Laser alignment of singlet CF₂ at 1000 GW/cm²

Treat singlet CF₂ as a rigid rotor with polarizabilities 2.88, 2.39 and 2.23 Å³ along its principal axes of inertia a, b and c (B3LYP/def2-TZVPPD), in a linearly polarized, nonresonant laser. With no angular momentum about the polarization, a state is a function of the polarization's direction n = (x, y, z) in that frame. In GHz, with L = −i n×∇ on the unit sphere, rounded rotational constants, a coupling of 0.3163 per Å³·GW/cm² and an isotropic shift dropped,

H = 87.5 L_x² + 12.5 L_y² + 10.9 L_z² − 206x² − 51y².

Ignoring nuclear spin, bound the ground level E, the distance δ to the lowest level that is odd under n → −n, and the alignment ⟨x²⟩. All claims are about this model, not about experiment.

Bounds, including derived ones, are rounded outwards (lower ones down, upper ones up). Percentages come from the printed numbers.

Write X = x², Y = y² and Z = z², so that X + Y + Z = 1. Since ‖(iL_x − w·yz)ψ‖² ≥ 0, L_x² ≥ w(Z − Y) − w²YZ for any real w, and cyclically for the other axes. The choices w = (−0.133, 3.4, −3.267) give

87.5 L_x² ≥ −11.6375(Z − Y) − 1.5477875YZ,
12.5 L_y² ≥ 42.5(X − Z) − 144.5ZX,
10.9 L_z² ≥ −35.6103(Y − X) − 116.3388501XY,

so H ≥ U ≈ −127.89X − 74.973Y − 54.138Z − 1.548YZ − 144.5ZX − 116.339XY. A quadratic on a triangle is lowest at a corner, or at a stationary point of an edge or of the inside. The corners give −127.890, −74.973 and −54.138, and the stationary points −136.549 at (0.755, 0, 0.245) and −136.533 at (0.727, 0.273, 0). Hence E ≥ −136.55, where the potential alone gives −206.

The table shows what each square is worth, with the other w's optimized again. If the w's add to zero, U is the local energy of the exponential of a quadratic form, as in Barta's method. Slack is the distance to the best upper bound below, −127.69945380, relative to the zero-point energy 78.3.

choice | bound | slack
all three free | −136.55 | 11%
sum zero: (−0.133, 3.4, −3.267) | −136.55 | 11%
without 87.5 L_x² | −136.74 | 12%
without 12.5 L_y² | −156.1 | 36%
without 10.9 L_z² | −153.1 | 32%

Here the third free parameter gains almost nothing over Barta's form.

From above, |x|³ has ⟨x²⟩ = 7/9 and energy 23.4·9/5 − 206·7/9 − 51/9, so E ≤ −123.76, too high by 5.0% of the zero-point energy. To converge, keep the spherical harmonics of one parity up to degree J (Ritz's upper bound), and among the rest replace the potential by −206. That lowers H and leaves only degree J + 2 coupled, while higher degrees lie above 10.9(J + 4)(J + 5) − 206.

J (even, odd) | E | odd level | δ | time
0, 1 | [−171, −85] | [−141, −110] | [−56, 61] | 10 ms
2, 3 | [−129.6, −124.5] | [−126.26, −125.51] | [−1.8, 4.1] | 10 ms
4, 5 | [−127.712, −127.643] | [−126.0706, −126.0647] | [1.572, 1.648] | 10 ms
6, 7 | [−127.69949, −127.69917] | [−126.069760, −126.069743] | [1.62941, 1.62975] | 20 ms
8, 9 | [−127.69945437, −127.69945380] | [−126.06975838, −126.06975834] | [1.62969, 1.62970] | 30 ms

This passes the three squares at J = 2. Without the laser δ would be 23.4, so it is now 0.070 of that. E is concave in the coefficient 206 of −x², with slope −⟨x²⟩. It is at least −126.2442 at 204 and −129.1586 at 208, and at most −127.6994 midway. So (−126.2442 + 127.6994)/2 ≤ ⟨x²⟩ ≤ (−127.6994 + 129.1586)/2, and the a axis of singlet CF₂ has 0.7276 ≤ ⟨x²⟩ ≤ 0.7296. The last Ritz state has means (0.729, 0.138, 0.133) for (X, Y, Z), uncertified.

Gaps and ratios use the printed bounds unless stated. Intermediate decimals and uncertified values are each rounded from full precision.